The critical coupling of a well with an algebraic tail in three dimensions

(a) A particle in three dimensions has H = p² − λv, with ħ = 1, v = y²(3/2 − y) and y = 1/(1 + r²). Enclose the coupling λ₁ above which it has a negative level.
(b) Enclose the coupling λ₁ above which it has a negative level with angular momentum ℓ = 1. The rest is as in (a).
(c) Enclose the coupling λ₁ above which it has a negative level with angular momentum ℓ = 2. The rest is as in (a).

Bounds are rounded outwards (lower ones down, upper ones up), and β is rounded up. Gaps and percentages come from the rounded numbers as printed.

(a) The lowest state f is radial. Here ∇²f = f″ + 2f′/r, with weight r². Below, f, g, h and both sides of the rule for −∇² carry an unwritten factor √y, which gives the zero-energy decay. Let G invert f ↦ −∇²f; here −∇² takes yⁿ to (4n + 2)[(n + 3/2)yⁿ⁺² − nyⁿ⁺¹]. Then 1/λ₁ is the top eigenvalue of the positive Birman–Schwinger operator K = Gv. The trace of K is ∫rv dr = 1/2, so λ₁ ≥ 2.

For f > 0 and g = Kf, −∇²g = vf, so Barta's inequality and the Rayleigh quotient of g give inf f/g ≤ λ₁ ≤ ∫vfg/∫vg². Integrals use ∫yⁿ⁺¹/∫yⁿ = (2n − 1)/(2(n + 1)) with that factor squared and the weight, in units of ∫y².

With f = 1, vf = 3y²/2 − y³ and g = (1/30)h, where h = 11 − 2y.
  (11 − 2y)(f/g − 30/11) = 60y/11 ≥ 0
  ∫vfh = 33/2 − 7 + 5/8 = 81/8
  ∫vh² = 363/2 − 187/2 + 125/8 − 7/8 = 411/4
So λ₁ ≥ 30/11 > 2.727272 and λ₁ ≤ 30·(81/8)/(411/4) = 405/137 < 2.956205.

With f = 11 − 2y, vf = 33y²/2 − 14y³ + 2y⁴ and g = (1/70)h, where h = 265 − 60y + 4y².
  (265 − 60y + 4y²)(f/g − 154/53) = 1820y/53 − 616y²/53 = y(1820/53 − 616y/53) ≥ 0
  ∫vfh = 8745/2 − 2350 + 1795/4 − 77/2 + 21/16 = 38945/16
  ∫vh² = 210675/2 − 117925/2 + 50475/4 − 5635/4 + 1323/16 − 33/16 = 461325/8
So λ₁ ≥ 154/53 > 2.905660 and λ₁ ≤ 70·(38945/16)/(461325/8) = 54523/18453 < 2.954696.

By the trace, K's other eigenvalues are at most 1/2 − 18453/54523 ≤ 0.17 = β. This f has ∫vf² = 363/2 − 187/2 + 125/8 − 7/8 = 411/4, and Temple's inequality for K gives λ₁ ≥ (∫vfg − β∫vf²)/(∫vg² − β∫vfg) = (7789/224 − 0.17·(411/4))/(18453/1568 − 0.17·(7789/224)) > 2.954452.

So 2.954452 ≤ λ₁ ≤ 2.954696, a gap of 0.0083% of λ₁ itself. Numerically (uncertified) λ₁ ≈ 2.9546389. On the same scale the lower bounds 2.000000, 2.727272, 2.905660 and 2.954452 miss it by 32%, 7.7%, 1.7% and 0.0063%, and the upper bounds 2.956205 and 2.954696 by 0.053% and 0.0019%.

(b) Writing ψ = rYf(r), with Y a spherical harmonic, makes f a radial function in 5 dimensions, with ∇²f = f″ + 4f′/r and weight r⁴. Below, f, g, h and both sides of the rule for −∇² carry an unwritten factor y^(3/2), which gives the zero-energy decay. Let G invert f ↦ −∇²f; here −∇² takes yⁿ to (4n + 6)[(n + 5/2)yⁿ⁺² − nyⁿ⁺¹]. The trace of K is ∫rv dr/3 = 1/6, so λ₁ ≥ 6.

Integrals use ∫yⁿ⁺¹/∫yⁿ = (2n + 1)/(2(n + 3)) with that factor squared and the weight, in units of ∫y².

With f = 1, vf = 3y²/2 − y³ and g = (1/210)h, where h = 17 − 6y.
  (17 − 6y)(f/g − 37/3) = 1/3 + 74y ≥ 0
  ∫vfh = 51/2 − 13 + 7/4 = 57/4
  ∫vh² = 867/2 − 595/2 + 301/4 − 27/4 = 409/2
So λ₁ ≥ 37/3 > 12.333 and λ₁ ≤ 210·(57/4)/(409/2) = 5985/409 < 14.634.

With f = 17 − 6y, vf = 51y²/2 − 26y³ + 6y⁴ and g = (1/630)h, where h = 791 − 420y + 60y².
  (791 − 420y + 60y²)(f/g − 27/2) = 63/2 + 1890y − 810y² = y(1890 − 810y) + 63/2 ≥ 0
  ∫vfh = 40341/2 − 15638 + 10031/2 − 765 + 1485/32 = 282541/32
  ∫vh² = 1877043/2 − 1622341/2 + 624995/2 − 130095/2 + 230175/32 − 10725/32 = 6106541/16
So λ₁ ≥ 27/2 = 13.5 and λ₁ ≤ 630·(282541/32)/(6106541/16) < 14.575.

So 13.500 ≤ λ₁ ≤ 14.575, a gap of 7.4% of λ₁ itself. Numerically (uncertified) λ₁ ≈ 14.5627. On the same scale the lower bounds 6.000, 12.333 and 13.500 miss it by 59%, 15% and 7.3%, and the upper bounds 14.634 and 14.575 by 0.49% and 0.084%.

(c) Writing ψ = r²Yf(r), with Y a spherical harmonic, makes f a radial function in 7 dimensions, with ∇²f = f″ + 6f′/r and weight r⁶. Below, f, g, h and both sides of the rule for −∇² carry an unwritten factor y^(5/2), which gives the zero-energy decay. Let G invert f ↦ −∇²f; here −∇² takes yⁿ to (4n + 10)[(n + 7/2)yⁿ⁺² − nyⁿ⁺¹]. The trace of K is ∫rv dr/5 = 1/10, so λ₁ ≥ 10.

Integrals use ∫yⁿ⁺¹/∫yⁿ = (2n + 3)/(2(n + 5)) with that factor squared and the weight, in units of ∫y².

With f = 1, vf = 3y²/2 − y³ and g = (1/630)h, where h = 23 − 10y.
  (23 − 10y)(f/g − 82/3) = 4/3 + 820y/3 ≥ 0
  ∫vfh = 69/2 − 19 + 45/16 = 293/16
  ∫vh² = 1587/2 − 1219/2 + 2745/16 − 275/16 = 2707/8
So λ₁ ≥ 82/3 > 27.3 and λ₁ ≤ 630·(293/16)/(2707/8) = 92295/2707 < 34.1.

So 27.3 ≤ λ₁ ≤ 34.1, a gap of 20% of λ₁ itself. Numerically (uncertified) λ₁ ≈ 33.75. On the same scale the lower bounds 10.0 and 27.3 miss it by 70% and 19%, and the upper by 1.0%.